Density-matrix bounds for Sn₂⁻ as its bond stretches, (9e, 8o)

The bond length is set to r = 2.3, 2.67, 3.2, 3.9, 4.5, 5.3 and 6.7 Å. At each point H is the Coulomb Hamiltonian of 9 electrons in the 8 natural orbitals of a ²Ag CASSCF/def2-SVP (core potential on Sn) solution, with 18 inner orbitals (4 ag, 1 b₁g, 2 b₂g, 2 b₃g, 1 au, 4 b₁u, 2 b₂u, 2 b₃u) kept full. This finite model is defined by its integrals in double precision, and its lower bounds say nothing about the continuum.

Orbitals at 2.67 Å (D2h labels; main atomic weights):
1 (ag): σ; Sn 5s 89%, Sn 5p 10%
2 (b₁u): σ*; Sn 5s 78%, Sn 5p 21%
3 (b₂u), 4 (b₃u): π; Sn 5p 100%
5 (ag): σ; Sn 5p 88%, Sn 5s 10%
6 (b₂g), 7 (b₃g): π*; Sn 5p 100%
8 (b₁u): σ*; Sn 5p 74%, Sn 5s 19%

E(r) is H's lowest doublet eigenvalue, in millihartree (mEh) from −426.699 hartree. The correlation energy will mean its depth below Φ, the high-spin determinant of these orbitals with most weight in that state. How do the lower bounds hold up along this path, and what do they prove about its shape?

Energy bounds are rounded outwards (lower ones down, upper ones up). The gaps and percentages that follow come from the printed numbers.

⟨H⟩ is linear in the one- and two-electron density matrices (the moments), so its minimum under conditions that every state obeys is a lower bound, here certified in interval arithmetic. The minimizing moments are called the optimum. With annihilators a, occupations n = a†a and their total N, ⟨B†B⟩ ≥ 0 for any linear combination B of monomials aa (D), a†a† (Q) or a†a (G). For aaa (T1) or a†aa (T2), the three-electron terms cancel in ⟨B†B + BB†⟩ ≥ 0. With S_z = S = 1/2, the sum rules are ⟨X(N↑ − 5)⟩ = ⟨X(N↓ − 4)⟩ = ⟨XS₊⟩ = 0 for X = 1 or a†a.

Full CI gives the trial state Ψ (²Ag), which is numerically exact, so the gaps below are the lower bounds' own slack.
r | natural occupations | weight of Φ | correlation energy | E ≤
2.3 Å | 1.99 1.95 1.91 1.91 1.02 0.10 0.10 0.03 | 0.88 | 72.5 | −52.525
2.67 Å | 1.99 1.95 1.85 1.85 1.01 0.16 0.16 0.04 | 0.82 | 86.9 | −86.874
3.2 Å | 1.99 1.96 1.66 1.66 0.99 0.35 0.35 0.05 | 0.66 | 113 | −65.59
3.9 Å | 1.99 1.98 1.34 1.34 0.97 0.66 0.66 0.07 | 0.40 | 156 | −36.16
4.5 Å | 1.99 1.98 1.18 1.18 0.95 0.82 0.82 0.08 | 0.28 | 189 | −21.66
5.3 Å | 1.99 1.99 1.08 1.08 0.92 0.92 0.89 0.13 | 0.20 | 221 | −10.0
6.7 Å | 1.99 1.99 1.02 1.02 0.98 0.98 0.77 0.25 | 0.15 | 253 | −0.1
At 3.9 Å, 4.5 Å, 5.3 Å and 6.7 Å, Φ is a poor reference. It may lie well above the Hartree–Fock determinant, which would make the relative gaps there look smaller.

Lower bounds, with each gap as a share of the correlation energy:
r | DQ | DQG | DQG+T1 | DQG+T1+T2
2.3 Å | −463 (566%) | −66.98 (20%) | −60.22 (11%) | −53.282 (1.0%)
2.67 Å | −643 (640%) | −107.5 (24%) | −97.88 (13%) | −88.396 (1.8%)
3.2 Å | −815 (663%) | −91.9 (23%) | −81.76 (14%) | −71.37 (5.1%)
3.9 Å | −964 (595%) | −59.5 (15%) | −52.41 (10%) | −44.16 (5.1%)
4.5 Å | −1060 (549%) | −44.6 (12%) | −39.41 (9.4%) | −33.36 (6.2%)
5.3 Å | −1170 (525%) | −38.3 (13%) | −34.8 (11%) | −31.1 (9.5%)
6.7 Å | −1331 (526%) | −39.1 (15%) | −36.8 (15%) | −34.7 (14%)
mean seconds | 0.1 | 0.2 | 0.4 | 2.3

Next is the DQG optimum, uncertified. An eigenvalue is the least value of a condition's mean square over B with coefficients of norm 1 (– if above −10⁻⁵). At every point another doublet is so close that the optimum may resemble a mixture of states.
r | DQG gap | largest difference from Ψ's occupations | T1 eigenvalue | T2 eigenvalue | gap closed by T1
2.3 Å | 14.455 | 0.085 | −0.020 | −0.025 | 47%
2.67 Å | 20.626 | 0.41 | −0.040 | −0.045 | 47%
3.2 Å | 26.31 | 0.64 | −0.056 | −0.063 | 39%
3.9 Å | 23.34 | 0.42 | −0.061 | −0.076 | 30%
4.5 Å | 22.94 | 0.21 | −0.086 | −0.13 | 23%
5.3 Å | 28.3 | 0.31 | −0.073 | −0.12 | 12%
6.7 Å | 39.0 | 0.33 | −0.093 | −0.12 | 5.9%

At 2.67 Å, Ψ has the leading weights |22221000⟩ 0.823, |22201200⟩ 0.039, |22021020⟩ 0.039 (digits are occupations of that point's natural orbitals, in order). The DQG optimum violates T1, for example on orbitals 4 [π] and 6 [π*]. For B = a₆↑a₄↓a₄↑ (braces are anticommutators), {B†, B} = n₄↑n₄↓n₆↑ + (1−n₄↑)(1−n₄↓)(1−n₆↑) = 1 − n₄↑ − n₄↓ − n₆↑ + n₄↑n₄↓ + n₄↑n₆↑ + n₄↓n₆↑ has the mean 0.004 in Ψ, but −0.024 in that optimum. Alone, this inequality gains next to nothing.

That optimum also violates T2, for example on orbitals 4 [π] and 6, 7 [π*]. For B = a†₇↑a₆↓a₄↓, {B†, B} = n₄↓n₆↓(1−n₇↑) + (1−n₄↓)(1−n₆↓)n₇↑ = n₇↑ + n₄↓n₆↓ − n₄↓n₇↑ − n₆↓n₇↑ has the mean 0.005 in Ψ, but −0.025 in that optimum. Alone, this inequality gains next to nothing.

At 6.7 Å, where the DQG gap is largest in mEh, Ψ has the leading weights |22111110⟩ 0.189, |22220010⟩ 0.148, |22202010⟩ 0.141. The DQG optimum violates T1, for example on orbitals 3, 4 [π] and 5 [π*]. Take B₁ = a₅↑a₃↓a₃↑ and B₂ = a₅↑a₄↓a₄↑.
rounded mean of | Ψ | DQG
{B₁†, B₁} = n₃↑n₃↓n₅↑ + (1−n₃↑)(1−n₃↓)(1−n₅↑) = 1 − n₃↑ − n₃↓ − n₅↑ + n₃↑n₃↓ + n₃↑n₅↑ + n₃↓n₅↑ | 0.346 | 0.197
{B₂†, B₂} = n₄↑n₄↓n₅↑ + (1−n₄↑)(1−n₄↓)(1−n₅↑) | 0.000 | −0.007
{B₁†, B₂} = [n₅↑ + (1−n₅↑)]a†₃↑a†₃↓a₄↓a₄↑ = a†₃↑a†₃↓a₄↓a₄↑ | 0.000 | −0.079
The last column's −0.007 for B₂ is already impossible, and the cross term makes it worse. For B = B₁ + 2B₂, ⟨B†B + BB†⟩ = 0.197 − 4×0.007 − 4×0.079 = −0.147, against 0.346 in Ψ. Alone, this 2×2 block gains next to nothing.

That optimum also violates T2, for example on orbitals 4 [π] and 5, 6 [π*]. For B = a†₆↓a₅↑a₄↓, {B†, B} = n₄↓n₅↑(1−n₆↓) + (1−n₄↓)(1−n₅↑)n₆↓ = n₆↓ + n₄↓n₅↑ − n₄↓n₆↓ − n₅↑n₆↓ has the mean 0.051 in Ψ, but −0.030 in that optimum. Alone, this inequality gains next to nothing.

One point's lower bound and another's upper bound enclose E(6.7 Å) − E(2.67 Å), which the trial energies put at 86.774.
conditions | at least | at most | width over that
DQG | −39.1 − (−86.874) = 47.774 | −0.1 − (−107.5) = 107.4 | 69%
DQG+T1 | −36.8 − (−86.874) = 50.074 | −0.1 − (−97.88) = 97.78 | 55%
DQG+T1+T2 | −34.7 − (−86.874) = 52.174 | −0.1 − (−88.396) = 88.296 | 42%
DQG+T1 proves that 2.67 Å is the lowest of these points in this orbital space, whereas DQG cannot rule out 3.2 Å.